Testing second-order perturbation theory for a quadratic-plus-sextic potential in three dimensions

(a) A particle in three dimensions has H = −∇² + V with V = r⁶/12 + r² (ħ²/2m = 1). E₀ is its lowest energy. Let C be the energy through second order in P = r⁶/12. First order is too high and the second-order term is negative, which suggests E₀ ≥ C. Prove or refute this.
(b) E₀ is its lowest energy with angular momentum ℓ = 1. The rest is as in (a).

Bounds are rounded outwards (lower ones down, upper ones up), and in the proof C is rounded towards E₀. Gaps and percentages come from the rounded numbers as printed.

(a) The ground state has no node, so work among radial states. Here ∇²ψ = ψ″ + 2ψ′/r, with weight r².

Without P the state is φ = e^(−r²/2), at energy 3. Averaging over the normalized φ², ⟨rⁿ⁺²⟩/⟨rⁿ⟩ = (n + 3)/2, so ⟨r²⟩ = 3/2, ⟨r⁴⟩ = 15/4, ⟨r⁶⟩ = 105/8, ⟨r⁸⟩ = 945/16, ⟨r¹⁰⟩ = 10395/32 and ⟨r¹²⟩ = 135135/64. Then the first order is ⟨r⁶/12⟩ = 35/32. The correction gφ solves −∇²g + 2rg′ = 35/32 − r⁶/12, and matching powers gives g = −r⁶/144 − 7r⁴/192 − 35r²/192. The second order is
  ⟨g(P − 35/32)⟩ = ⟨−r¹²/1728 − 7r¹⁰/2304 − 35r⁸/2304 + 35r⁶/4608 + 245r⁴/6144 + 1225r²/6144⟩ = −5005/4096 − 8085/8192 − 3675/4096 + 1225/12288 + 1225/8192 + 1225/4096 = −15715/6144
so C = 3 + 35/32 − 15715/6144 = 9437/6144 < 1.5360.

For real W(r), integrating ‖ψ′ + Wψ‖² by parts gives H = A†A + U, with A = d/dr + W and U = V + div W − W², where div W = W′ + 2W/r (it is enough to treat ψ that vanish near r = 0). As A†A ≥ 0, E₀ ≥ inf U, and a number lies under U if the difference can be written with no negative term. With W = ar, U = r⁶/12 + (1 − a²)r² + 3a, and inf U is largest near a = 1.18. For W = 4r/3,
  div W = 4 and W² = 16r²/9
  U = r⁶/12 − 7r²/9 + 4
  U − 3 = r⁶/12 − 7r²/9 + 1 = (r² − 2)²(r²/12 + 2/9) + (1/9)(r² − 1)² ≥ 0
so E₀ ≥ 3. That exceeds C, so the claim is true here.

Upper bound. The mean energy of any trial state is at least E₀. The state ψ = e^(−ar²/2) has ⟨rⁿ⁺²⟩/⟨rⁿ⟩ = (n + 3)/(2a), and kinetic energy 3a/2. So ⟨H⟩ = 3a/2 + 35/(32a³) + 3/(2a), which has a minimum near a = 1.44, and a = 3/2 gives E₀ ≤ 9/4 + 35/108 + 1 = 193/54 < 3.5741.

A more flexible state does better. Take ψ = (1 + r²/2)φ with φ = e^(−r²), so that ψ′/φ = −r³ − r. Averaging over the normalized φ², ⟨rⁿ⁺²⟩/⟨rⁿ⟩ = (n + 3)/4, so ⟨r²⟩ = 3/4, ⟨r⁴⟩ = 15/16, ⟨r⁶⟩ = 105/64, ⟨r⁸⟩ = 945/256 and ⟨r¹⁰⟩ = 10395/1024. Then
  norm = ⟨r⁴/4 + r² + 1⟩ = 15/64 + 3/4 + 1 = 127/64
  kinetic = ⟨r⁶ + 2r⁴ + r²⟩ = 105/64 + 15/8 + 3/4 = 273/64
  potential = ⟨r¹⁰/48 + r⁸/12 + r⁶/3 + r⁴ + r²⟩ = 3465/16384 + 315/1024 + 35/64 + 15/16 + 3/4 = 45113/16384
and E₀ ≤ (273/64 + 45113/16384)/(127/64) < 3.5372.

So 3.0000 ≤ E₀ ≤ 3.5372, a gap of 15% of the zero-point energy. Numerically (uncertified) E₀ ≈ 3.53077. On the same scale the lower bound misses it by 15%, and the upper bounds 3.5741 and 3.5372 by 1.2% and 0.18%. C ≈ 1.53597 lies below the numerical E₀ by 56% of that scale.

(b) Writing ψ = rYf(r), with Y a spherical harmonic, makes f a radial function in 5 dimensions, with ∇²f = f″ + 4f′/r and weight r⁴.

Without P the state is φ = e^(−r²/2), at energy 5. Averaging over the normalized φ², ⟨rⁿ⁺²⟩/⟨rⁿ⟩ = (n + 5)/2, so ⟨r²⟩ = 5/2, ⟨r⁴⟩ = 35/4, ⟨r⁶⟩ = 315/8, ⟨r⁸⟩ = 3465/16, ⟨r¹⁰⟩ = 45045/32 and ⟨r¹²⟩ = 675675/64. Then the first order is ⟨r⁶/12⟩ = 105/32. The correction gφ solves −∇²g + 2rg′ = 105/32 − r⁶/12, and matching powers gives g = −r⁶/144 − 3r⁴/64 − 21r²/64. The second order is
  ⟨g(P − 105/32)⟩ = ⟨−r¹²/1728 − r¹⁰/256 − 7r⁸/256 + 35r⁶/1536 + 315r⁴/2048 + 2205r²/2048⟩ = −25025/4096 − 45045/8192 − 24255/4096 + 3675/4096 + 11025/8192 + 11025/4096 = −25795/2048
so C = 5 + 105/32 − 25795/2048 = −8835/2048 < −4.31.

For real W(r), integrating ‖f′ + Wf‖² by parts gives H = A†A + U, with A = d/dr + W and U = V + div W − W², where div W = W′ + 4W/r (it is enough to treat f that vanish near r = 0). With W = ar, U = r⁶/12 + (1 − a²)r² + 5a, and inf U is largest near a = 1.36. For W = 3r/2,
  div W = 15/2 and W² = 9r²/4
  U = r⁶/12 − 5r²/4 + 15/2
  U − 45/8 = r⁶/12 − 5r²/4 + 15/8 = (r² − 9/4)²(r²/12 + 71/192) + (1/192)(r² − 3/4)² ≥ 0
so E₀ ≥ 45/8 > 5.62. That exceeds C, so the claim is true here.

Upper bound. The state f = e^(−ar²/2) has ⟨rⁿ⁺²⟩/⟨rⁿ⟩ = (n + 5)/(2a), and kinetic energy 5a/2. So ⟨H⟩ = 5a/2 + 105/(32a³) + 5/(2a), which has a minimum near a = 1.60, and a = 3/2 gives E₀ ≤ 15/4 + 35/36 + 5/3 = 115/18 < 6.39.

So 5.62 ≤ E₀ ≤ 6.39, a gap of 12% of the height above the bottom of the well. Numerically (uncertified) E₀ ≈ 6.294. On the same scale the lower bound misses it by 11%, and the upper by 1.5%. C ≈ −4.314 lies below the numerical E₀ by 169% of that scale.